A ground-state mean from energy bounds: the XY model on a triangle

Each site has a spin ½ with Pauli matrices X, Y, Z, and a string is a product of these. Enclose ⟨O⟩ in any ground state, for
  (a) H = −2X₁X₂ − 2X₁X₃ − 2X₂X₃ − 3Y₁Y₂ − 2Y₁Y₃ − 3Y₂Y₃
    O = Y₂Y₃
  (b) H = −2X₁X₂ − 2X₁X₃ − 2X₂X₃ + Y₁Y₂ + Y₁Y₃ + Y₂Y₃
    O = X₁X₂ + X₁X₃ + X₂X₃
  (c) H = −4X₁X₂ − 4X₁X₃ − 4X₂X₃ − Y₁Y₂ − Y₁Y₃ − Y₂Y₃
    O = Y₂Y₃

Bounds are rounded outwards (lower ones down, upper ones up). Percentages come from the rounded numbers as printed.

(a) For an upper bound, take the state (unnormalized, with Z = 1 on ↑):
  |↑↑↑⟩ − 4|↑↓↓⟩ − 4|↓↑↓⟩ − 4|↓↓↑⟩ on sites 1, 2 and 3, with ⟨X₁X₂⟩ = ⟨X₁X₃⟩ = ⟨X₂X₃⟩ = 24/49, ⟨Y₁Y₂⟩ = ⟨Y₁Y₃⟩ = ⟨Y₂Y₃⟩ = 40/49
This gives ⟨H⟩ = −2·(24/49) − 2·(24/49) − 2·(24/49) − 3·(40/49) − 2·(40/49) − 3·(40/49) = −464/49 ≤ −9.4693.

If K = H + λO has ⟨K⟩ ≥ L in every state, then in a ground state λ⟨O⟩ is at least L minus the trial energy.

For λ = 3, K = −2X₁X₂ − 2X₁X₃ − 2X₂X₃ − 3Y₁Y₂ − 2Y₁Y₃. On any set of mutually anticommuting strings P, Σ⟨P⟩² ≤ 1, because the operator Σ⟨P⟩P has the mean Σ⟨P⟩² and squares to that same number. These inequalities can be added with weights. The weighted sets
  4 × {X₁X₃, Y₁Y₂}
  3 × {X₂X₃, Y₁Y₂}
  4 × {X₁X₂, Y₁Y₃}
  1 × {X₂X₃, Y₁Y₃}
add up to 4⟨X₁X₂⟩² + 4⟨X₁X₃⟩² + 4⟨X₂X₃⟩² + 7⟨Y₁Y₂⟩² + 5⟨Y₁Y₃⟩² ≤ 12. By Cauchy–Schwarz, with each squared coupling divided by its coefficient in that sum,
  ⟨K⟩² ≤ 12·(4/4 + 4/4 + 4/4 + 9/7 + 4/5) = 2136/35,
so ⟨O⟩ ≥ (−√(2136/35) + 9.4693)/3 ≥ 0.552.

For λ = −4, K = −2X₁X₂ − 2X₁X₃ − 2X₂X₃ − 3Y₁Y₂ − 2Y₁Y₃ − 7Y₂Y₃. The weighted sets
  1 × {X₁X₃, Y₁Y₂}
  2 × {X₂X₃, Y₁Y₂}
  2 × {X₂X₃, Y₁Y₃}
  4 × {X₁X₂, Y₂Y₃}
  3 × {X₁X₃, Y₂Y₃}
add up to 4⟨X₁X₂⟩² + 4⟨X₁X₃⟩² + 4⟨X₂X₃⟩² + 3⟨Y₁Y₂⟩² + 2⟨Y₁Y₃⟩² + 7⟨Y₂Y₃⟩² ≤ 12. By Cauchy–Schwarz,
  ⟨K⟩² ≤ 12·(4/4 + 4/4 + 4/4 + 9/3 + 4/2 + 49/7) = 180,
so ⟨O⟩ ≤ (√180 − 9.4693)/4 ≤ 0.987.

Hence 0.552 ≤ ⟨O⟩ ≤ 0.987, which is 22% of [−1, 1]. Numerically (uncertified) ⟨O⟩ ≈ 0.802.

(b) For an upper bound, take the state:
  3|↑↑↑⟩ + 2|↑↑↓⟩ + 2|↑↓↑⟩ + 2|↑↓↓⟩ + 2|↓↑↑⟩ + 2|↓↑↓⟩ + 2|↓↓↑⟩ + 3|↓↓↓⟩ on sites 1, 2 and 3, with ⟨X₁X₂⟩ = ⟨X₁X₃⟩ = ⟨X₂X₃⟩ = 20/21, ⟨Y₁Y₂⟩ = ⟨Y₁Y₃⟩ = ⟨Y₂Y₃⟩ = −4/21
This gives ⟨H⟩ = −2·(20/21) − 2·(20/21) − 2·(20/21) − 4/21 − 4/21 − 4/21 = −44/7 ≤ −6.2857.

For λ = 1, K = −X₁X₂ − X₁X₃ − X₂X₃ + Y₁Y₂ + Y₁Y₃ + Y₂Y₃. The weighted sets
  1 × {X₁X₃, Y₁Y₂}
  1 × {X₂X₃, Y₁Y₃}
  1 × {X₁X₂, Y₂Y₃}
add up to ⟨X₁X₂⟩² + ⟨X₁X₃⟩² + ⟨X₂X₃⟩² + ⟨Y₁Y₂⟩² + ⟨Y₁Y₃⟩² + ⟨Y₂Y₃⟩² ≤ 3. By Cauchy–Schwarz,
  ⟨K⟩² ≤ 3·(1 + 1 + 1 + 1 + 1 + 1) = 18,
so ⟨O⟩ ≥ (−√18 + 44/7) ≥ 2.043.

For λ = −4, K = −6X₁X₂ − 6X₁X₃ − 6X₂X₃ + Y₁Y₂ + Y₁Y₃ + Y₂Y₃. The weighted sets
  1 × {X₁X₃, Y₁Y₂}
  1 × {X₂X₃, Y₁Y₃}
  1 × {X₁X₂, Y₂Y₃}
add up to ⟨X₁X₂⟩² + ⟨X₁X₃⟩² + ⟨X₂X₃⟩² + ⟨Y₁Y₂⟩² + ⟨Y₁Y₃⟩² + ⟨Y₂Y₃⟩² ≤ 3. By Cauchy–Schwarz,
  ⟨K⟩² ≤ 3·(36 + 36 + 36 + 1 + 1 + 1) = 333,
so ⟨O⟩ ≤ (√333 − 44/7)/4 ≤ 2.991.

Hence 2.043 ≤ ⟨O⟩ ≤ 2.991, which is 16% of [−3, 3]. Numerically ⟨O⟩ ≈ 2.890.

(c) For an upper bound, take the state:
  4|↑↑↓⟩ + 4|↑↓↑⟩ + 4|↓↑↑⟩ + 3|↓↓↓⟩ on sites 1, 2 and 3, with ⟨X₁X₂⟩ = ⟨X₁X₃⟩ = ⟨X₂X₃⟩ = 56/57, ⟨Y₁Y₂⟩ = ⟨Y₁Y₃⟩ = ⟨Y₂Y₃⟩ = 8/57
This gives ⟨H⟩ = −4·(56/57) − 4·(56/57) − 4·(56/57) − 8/57 − 8/57 − 8/57 = −232/19 ≤ −12.2105.

For λ = 1, K = −4X₁X₂ − 4X₁X₃ − 4X₂X₃ − Y₁Y₂ − Y₁Y₃. The weighted sets
  2 × {X₁X₃, Y₁Y₂}
  1 × {X₂X₃, Y₁Y₂}
  2 × {X₁X₂, Y₁Y₃}
  1 × {X₂X₃, Y₁Y₃}
add up to 2⟨X₁X₂⟩² + 2⟨X₁X₃⟩² + 2⟨X₂X₃⟩² + 3⟨Y₁Y₂⟩² + 3⟨Y₁Y₃⟩² ≤ 6. By Cauchy–Schwarz,
  ⟨K⟩² ≤ 6·(16/2 + 16/2 + 16/2 + 1/3 + 1/3) = 148,
so ⟨O⟩ ≥ (−√148 + 12.2105) ≥ 0.044.

For λ = −2, K = −4X₁X₂ − 4X₁X₃ − 4X₂X₃ − Y₁Y₂ − Y₁Y₃ − 3Y₂Y₃. The weighted sets
  1 × {X₁X₃, Y₁Y₂}
  1 × {X₂X₃, Y₁Y₂}
  2 × {X₂X₃, Y₁Y₃}
  3 × {X₁X₂, Y₂Y₃}
  2 × {X₁X₃, Y₂Y₃}
add up to 3⟨X₁X₂⟩² + 3⟨X₁X₃⟩² + 3⟨X₂X₃⟩² + 2⟨Y₁Y₂⟩² + 2⟨Y₁Y₃⟩² + 5⟨Y₂Y₃⟩² ≤ 9. By Cauchy–Schwarz,
  ⟨K⟩² ≤ 9·(16/3 + 16/3 + 16/3 + 1/2 + 1/2 + 9/5) = 846/5,
so ⟨O⟩ ≤ (√(846/5) − 12.2105)/2 ≤ 0.399.

Hence 0.044 ≤ ⟨O⟩ ≤ 0.399, which is 18% of [−1, 1]. Numerically ⟨O⟩ ≈ 0.148.